Ground-state bootstrap of three planar rotors with gear-like coupling

The angles φⱼ have period 2π, and nⱼ = −i ∂/∂φⱼ has no cut-off. H = n₁² + n₂² + n₃² + V, with
  V = −2 cos(φ₁ + φ₂) − 4 cos 2φ₃ − 2 cos(2φ₂ + φ₃).
Bound the ground energy E₀ on both sides.

Bounds are rounded outwards (lower ones down, upper ones up). Gaps and growth factors come from the printed numbers.

The ground state is invariant under (φ₁, φ₂) → (φ₁ + π, φ₂ + π) and (φ₁, φ₂, φ₃) → (−φ₁, −φ₂, −φ₃). For an angle θ, write i[H, θ] = 2κm with [θ, m] = i, and V′ = i[m, V]. The stationarity of m sin tθ is the recursion 2κt⟨m cos tθ m⟩ = ⟨V′ sin tθ⟩ − ½κt³⟨cos tθ⟩. For instance, at t = 1:
  θ = φ₁ + φ₂: κ = 2, m = 0.5n₁ + 0.5n₂, V′ = 2 sin(φ₁ + φ₂) + 2 sin(2φ₂ + φ₃)
    ⟨m cos θ m⟩ = 0.25 − 0.25⟨cos(φ₁ + φ₂)⟩ + 0.25⟨cos(φ₁ − φ₂ − φ₃)⟩ − 0.25⟨cos(2φ₁ + 2φ₂)⟩ − 0.25⟨cos(φ₁ + 3φ₂ + φ₃)⟩
  θ = 2φ₂ + φ₃: κ = 5, m = 0.4n₂ + 0.2n₃, V′ = 0.8 sin(φ₁ + φ₂) + 1.6 sin 2φ₃ + 2 sin(2φ₂ + φ₃)
    ⟨m cos θ m⟩ = 0.1 + 0.04⟨cos(φ₁ − φ₂ − φ₃)⟩ − 0.25⟨cos(2φ₂ + φ₃)⟩ + 0.08⟨cos(2φ₂ − φ₃)⟩ − 0.04⟨cos(φ₁ + 3φ₂ + φ₃)⟩ − 0.08⟨cos(2φ₂ + 3φ₃)⟩ − 0.1⟨cos(4φ₂ + 2φ₃)⟩
  θ = 2φ₃: κ = 4, m = 0.5n₃, V′ = 4 sin 2φ₃ + sin(2φ₂ + φ₃)
    ⟨m cos θ m⟩ = (4 − 4⟨cos 2φ₃⟩ + ⟨cos(2φ₂ − φ₃)⟩ − 4⟨cos 4φ₃⟩ − ⟨cos(2φ₂ + 3φ₃)⟩)/16

For a real periodic F, H is the local energy ε = (H exp F)/exp F plus a positive form in the operators ∂ⱼ − ∂ⱼF. Take
  F = 0.5 cos(φ₁ + φ₂) + 0.6 cos 2φ₃ + 0.2 cos(2φ₂ + φ₃)
  ∂₁F = −0.5 sin(φ₁ + φ₂)
  ∂₂F = −0.5 sin(φ₁ + φ₂) − 0.4 sin(2φ₂ + φ₃)
  ∂₃F = −1.2 sin 2φ₃ − 0.2 sin(2φ₂ + φ₃)
  ε = −1.07 − cos(φ₁ + φ₂) − 1.6 cos 2φ₃ − 0.2 cos(φ₁ − φ₂ − φ₃) − cos(2φ₂ + φ₃) − 0.24 cos(2φ₂ − φ₃) + 0.25 cos(2φ₁ + 2φ₂) + 0.72 cos 4φ₃ + 0.2 cos(φ₁ + 3φ₂ + φ₃) + 0.24 cos(2φ₂ + 3φ₃) + 0.1 cos(4φ₂ + 2φ₃)
A sum of squares proves ε ≥ −4.2, so E₀ ≥ −4.2. With more harmonics,
  F = 0.65 cos(φ₁ + φ₂) + 0.73 cos 2φ₃ + 0.26 cos(2φ₂ + φ₃) + 0.05 cos(2φ₂ − φ₃) − 0.04 cos(2φ₁ + 2φ₂) − 0.03 cos 4φ₃ − 0.01 cos(2φ₂ + 3φ₃)
  ε = −1.6778 − 0.596 cos(φ₁ + φ₂) − 0.9256 cos 2φ₃ + 0.008 cos(2φ₁ + φ₃) + 0.0416 cos(2φ₁ − φ₃) − 0.065 cos(φ₁ − φ₂ + φ₃) − 0.338 cos(φ₁ − φ₂ − φ₃) − 0.7292 cos(2φ₂ + φ₃) − 0.1332 cos(2φ₂ − φ₃) + 0.1025 cos(2φ₁ + 2φ₂) + 0.039 cos 4φ₂ + 0.5863 cos 4φ₃ − 0.0016 cos(2φ₁ − 3φ₃) + 0.338 cos(φ₁ + 3φ₂ + φ₃) + 0.065 cos(φ₁ + 3φ₂ − φ₃) + 0.013 cos(φ₁ − φ₂ − 3φ₃) + 0.2556 cos(2φ₂ + 3φ₃) + 0.1042 cos(2φ₂ − 3φ₃) − 0.104 cos(3φ₁ + 3φ₂) + 0.1685 cos(4φ₂ + 2φ₃) + 0.00625 cos(4φ₂ − 2φ₃) − 0.1752 cos 6φ₃ − 0.0416 cos(2φ₁ + 4φ₂ + φ₃) − 0.008 cos(2φ₁ + 4φ₂ − φ₃) − 0.013 cos(φ₁ + 3φ₂ + 3φ₃) − 0.075 cos(2φ₂ + 5φ₃) − 0.006 cos(2φ₂ − 5φ₃) + 0.0064 cos(4φ₁ + 4φ₂) − 0.0182 cos(4φ₂ + 4φ₃) + 0.0072 cos 8φ₃ + 0.0016 cos(2φ₁ + 4φ₂ + 3φ₃) + 0.0036 cos(2φ₂ + 7φ₃) + 0.00065 cos(4φ₂ + 6φ₃)
Now ε ≥ −3.67, so E₀ ≥ −3.67.

At level L, an operator O combines products of up to L of V's exponentials, and of up to L − 1 with one nⱼ. Every state has ⟨O†O⟩ ≥ 0, and the ground state is stationary and has ⟨O†[H, O]⟩ ≥ 0 too. The least and greatest ⟨H⟩ that they allow bound E₀, by exactly checked semidefinite duals. The gap is from the lower bound to the best trial energy, relative to the energy gained from V, −E₀ ≈ 2.74.

L | operators | lower, from ⟨O†O⟩ alone | lower | upper | gap | seconds
1 | 10 | −3.56 | −3.26 | none | 0.19 | 0.05
2 | 46 | −2.85 | −2.771 | 0.58 | 0.011 | 2

Trial states give E₀ ≤ −2.48 (a product state) and E₀ ≤ −2.740 (all |nⱼ| ≤ 9). With constraints left out at level 2:

restriction | lower | distance from the best trial energy grows by
no exponential multiplies an nⱼ | −2.90 | ×5.2
only multiples of one term's angle | −2.787 | ×1.5
no product of two exponentials | −2.88 | ×4.5
no new operator uses 2φ₂ + φ₃ | −2.91 | ×5.5
no new operator uses 2φ₃ | −3.01 | ×8.7

The constraints bound other means too. The last two columns are uncertified.

mean of | certified at level 2, with ⟨H⟩ ≤ the trial energy | an optimum of ⟨O†O⟩ ≥ 0 at level 1 | product state
cos(φ₁ + φ₂) | [0.595, 0.684] | 0.68 | 0.61
cos(2φ₂ + φ₃) | [0.38, 0.49] | 0.53 | 0.48
cos 2φ₃ | [0.591, 0.658] | 0.66 | 0.66
n₁² | [0.24, 0.38] | 0.26 | 0.37
n₁n₂ | [0.13, 0.24] | 0.11 | 0 within 10⁻⁴
n₃² | [0.90, 1.18] | 0.78 | 1.17

Second-order perturbation theory gives −3.400, which is provably too low. The harmonic approximation min V + ½Σω, with min V ≈ −8 and ω ≈ 1.72, 4.20, 6.28, gives −1.9, which is provably too high.